Casimir bounds for spins 2 on a square orthobicupola

All 16 sites have spin s = 2. H = Σ J Sᵢ·Sⱼ over 32 bonds:
J = 4 on 1–2, 3–4, 5–6, 7–8, 9–10, 9–12, 10–11, 11–12, 13–14, 13–16, 14–15, 15–16
J = 1 on 1–8, 1–9, 1–13, 2–3, 2–9, 2–13, 3–10, 3–14, 4–5, 4–10, 4–14, 5–11, 5–15, 6–7, 6–11, 6–15, 7–12, 7–16, 8–12, 8–16
Bound E₀, the lowest of its 1.5×10¹¹ energies, by splitting H into solvable pieces.

Bounds are rounded outwards (lower ones down, upper ones up). Gaps, the slack and its shares come from the printed numbers.

If H is a sum of pieces, E₀ is at least the sum of their lowest eigenvalues. S(A) sums the spins on the sites A, so S(A)² = Σ s(s+1) + 2Σ Sᵢ·Sⱼ. Two such spins of sizes a and b, coupled to c (written a ⊗ b → c), have S(A)·S(B) = [c(c+1) − a(a+1) − b(b+1)]/2. Images are under the 16 symmetries generated by (9 13)(10 14)(11 15)(12 16), (1 2)(3 8)(4 7)(5 6)(10 12)(14 16) and (1 3 5 7)(2 4 6 8)(9 10 11 12)(13 14 15 16).

Minimizing each bond, E₀ ≥ −12×4×2×(2 + 1) − 20×2×(2 + 1) = −408. That would need S₁·S(2,8,9,13) = −4×6 = −24, below its minimum −18.

A star is a site with some of its neighbours. A linear program shares the couplings among stars:
  S₉·S(1,10,12) ≥ −2×(6 + 1) = −14 [16 images]
  0.5 S₁·S(2,8) ≥ −0.5×2×(4 + 1) = −5 [8 images]
  3 S₁·S₂ ≥ −3×2×(2 + 1) = −18; likewise S₃·S₄, S₅·S₆ and S₇·S₈
Pairs in several pieces get their full J: 3 + 2×0.5 = 4 on 1–2; 2×0.5 = 1 on 1–8; 4×1 = 4 on 9–10 (and pairs equivalent by symmetry). So E₀ ≥ −16×14 − 8×5 − 4×18 = −336. No weights do better: ⟨Sᵢ·Sⱼ⟩ = −6 on 1–2; −4 on 1–8, 1–9; −5 on 9–10 (and images) obeys all such inequalities at this energy. But it makes S(1,2,9)² = 18 + 2×(−6 − 2×4) = −10, below its minimum 0.

Adding triangles:
  0.5 S₁·S(2,8) ≥ −0.5×2×(4 + 1) = −5 [8 images]
  0.5 S(1,2,9)² ≥ 0 [8 images]
  2 S₉·S(10,12) ≥ −2×2×(4 + 1) = −20 [8 images]
  S₁·S₂ ≥ −2×(2 + 1) = −6; likewise S₃·S₄, S₅·S₆ and S₇·S₈
Pairs in several pieces get their full J: 3×1 + 2×0.5 = 4 on 1–2; 2×0.5 = 1 on 1–8; 2×2 = 4 on 9–10 (and pairs equivalent by symmetry). Subtract the squares' s(s+1) terms, 12×6 = 72. So E₀ ≥ −8×5 − 8×20 − 4×6 − 72 = −296. Bicliques such as S(1,2)·S(9,13) gain nothing.

S(A)², S(B)² and S(A)·S(B) commute, so mixed pieces are solvable too, bonded or not:
  −0.11 S₁·S(3,7,9,10,12) + 0.025 S(3,7,9,10,12)² is least at 2 ⊗ 4 → 6: −0.11×8 + 0.025×20 = −0.38 [16 images]
  −0.03 S₁·S(5,6,7,9,12) + 0.015 S(5,6,7,9,12)² is least at 2 ⊗ 2 → 4: −0.03×4 + 0.015×6 = −0.03 [16 images]
  0.44 S(1,2)·S(3,8,9,13) + 0.96 S(1,2)² + 0.03 S(3,8,9,13)² is least at 2 ⊗ 8 → 6: 0.44×(−18) + 0.96×6 + 0.03×72 = 0 [4 images]
  −0.16 S(1,6)·S(9,10,11,12) + 0.015 S(1,6)² + 0.17 S(9,10,11,12)² is least at 4 ⊗ 1 → 5: −0.16×4 + 0.015×20 + 0.17×2 = 0 [8 images]
  0.4 S₉·S(1,2,10,12) + 0.08 S(1,2,10,12)² is least at 2 ⊗ 5 → 3: 0.4×(−12) + 0.08×30 = −2.4 [8 images]
  0.33 S(1,2)·S(9,13) + 0.82 S(1,2)² − 0.03 S(9,13)² is least at 1 ⊗ 4 → 3: 0.33×(−5) + 0.82×2 − 0.03×20 = −0.61 [4 images]
  0.79 S₉·S(10,12) − 0.47 S(10,12)² is least at 2 ⊗ 4 → 2: 0.79×(−10) − 0.47×20 = −17.3 [8 images]
  −0.08 S₁·S₅ ≥ −0.08×2×2 = −0.32; likewise S₂·S₆, S₃·S₇ and S₄·S₈
Pairs in several pieces get their full J: 1.92 + 1.64 + 2×0.16 + 4×0.03 = 4 on 1–2; 0.44 + 2×0.03 − 2×0.03 − 4×0.11 = 0 on 1–3; 4×0.05 − 4×0.03 − 0.08 = 0 on 1–5; 0.06 + 2×0.03 − 4×0.03 = 0 on 1–6; 2×0.44 + 4×0.03 = 1 on 1–8; 0.44 + 0.4 + 0.33 + 2×0.05 + 0.03 − 0.03 − 0.11 − 0.16 = 1 on 1–9; 0.16 + 0.05 + 2×0.03 − 0.11 − 0.16 = 0 on 1–10; 2×0.05 + 2×0.03 − 0.16 = 0 on 1–11; 0.16 + 0.06 + 0.05 + 0.03 − 0.03 − 0.11 − 0.16 = 0 on 1–12; 2×0.79 + 2×0.4 + 4×0.34 + 4×0.05 + 2×0.03 = 4 on 9–10; 4×0.34 + 2×0.16 + 4×0.05 − 2×0.94 = 0 on 9–11; 0.06 − 0.06 = 0 on 9–13 (and pairs equivalent by symmetry). Subtract the squares' s(s+1) terms, 18.4×6 = 110.4. So E₀ ≥ −16×0.38 − 16×0.03 − 8×2.4 − 4×0.61 − 8×17.3 − 4×0.32 − 110.4 = −278.28.

Any state's mean energy bounds E₀ from above. A collinear state with 2, 4, 6, 8, 9, 11, 13, 15 down frustrates 2–9, 2–13, 3–10, 3–14, 6–11, 6–15, 7–12, 7–16 and gives −12×16 − 12×4 + 8×4 = −208. In a coupled state Sᵢ acts as gᵢS(A) (projection theorem), with g = 1 at first. Joining A to B adds the energy K times the product S(A)·S(B), where K = Σ J gᵢgⱼ over the bonds between them:
  Align S(9,11) to 4: g = 1/2.
  Align S(10,12) to 4: g = 1/2.
  Align S(13,15) to 4: g = 1/2.
  Align S(14,16) to 4: g = 1/2.
  S₇ with S₈, 2 ⊗ 2 → 0: product (0 − 6 − 6)/2 = −6, K = 4, energy −24.
  S₅ with S₆, 2 ⊗ 2 → 0: product (0 − 6 − 6)/2 = −6, K = 4, energy −24.
  S₁ with S₂, 2 ⊗ 2 → 0: product (0 − 6 − 6)/2 = −6, K = 4, energy −24.
  S(13,15) with S(14,16), 4 ⊗ 4 → 0: product (0 − 20 − 20)/2 = −20, K = 4×4×(1/2)×(1/2) = 4, energy −80.
  S₃ with S₄, 2 ⊗ 2 → 0: product (0 − 6 − 6)/2 = −6, K = 4, energy −24.
  S(9,11) with S(10,12), 4 ⊗ 4 → 0: product (0 − 20 − 20)/2 = −20, K = 4×4×(1/2)×(1/2) = 4, energy −80.
So E₀ ≤ −4×24 − 2×80 = −256, with S = 0.

method | certified E₀ | relative gap to −264.58
32 bonds | ≥ −408.00 | 54%
+ 176 stars | ≥ −336.00 | 27%
+ 8 triangles | ≥ −296.00 | 12%
+ 14 bicliques | ≥ −296.00 | 12%
68 pieces as above | ≥ −278.28 | 5.2%
best mixed pieces found on pairs, ≤ 6 connected sites, stars or bicliques (0.2 s) | ≥ −277.37 | 4.8%
SDP, ⟨O†O⟩ ≥ 0 for O linear in the spins (15 moments, <0.1 s) | ≥ −324.01 | 22%
SDP, O quadratic (568 moments, 0.9 s) | ≥ −266.73 | 0.81%
collinear | ≤ −208.00 | 21%
coupled | ≤ −256.00 | 3.2%
matrix-product state (80 multiplets kept, S = 0, 5 s) | ≤ −264.58 | 0

Uncertified ⟨Sᵢ·Sⱼ⟩, averaged over images, in the matrix-product state (coupled state in brackets): −5.40 (−6.00) on 1–2, −3.48 (0.00) on 1–8, −0.34 (0.00) on 1–9, −4.97 (−5.00) on 9–10. The last split's slack, −264.58 + 278.28 = 13.7, divides among its pieces by how far their means in that state (from unrounded correlations) exceed their minima:
piece | mean | minimum | share with images
−0.11 S₁·S(3,7,9,10,12) + 0.025 S(3,7,9,10,12)² | −0.127 | −0.38 | 30%
0.44 S(1,2)·S(3,8,9,13) + 0.96 S(1,2)² + 0.03 S(3,8,9,13)² | 0.78 | 0 | 23%
0.33 S(1,2)·S(9,13) + 0.82 S(1,2)² − 0.03 S(9,13)² | 0.12 | −0.61 | 21%
−0.16 S(1,6)·S(9,10,11,12) + 0.015 S(1,6)² + 0.17 S(9,10,11,12)² | 0.157 | 0 | 9%
−0.03 S₁·S(5,6,7,9,12) + 0.015 S(5,6,7,9,12)² | 0.033 | −0.03 | 7%
0.79 S₉·S(10,12) − 0.47 S(10,12)² | −17.238 | −17.3 | 4%
−0.08 S₁·S₅ | −0.20 | −0.32 | 4%
0.4 S₉·S(1,2,10,12) + 0.08 S(1,2,10,12)² | −2.352 | −2.4 | 3%
Rounding makes the shares total 101%.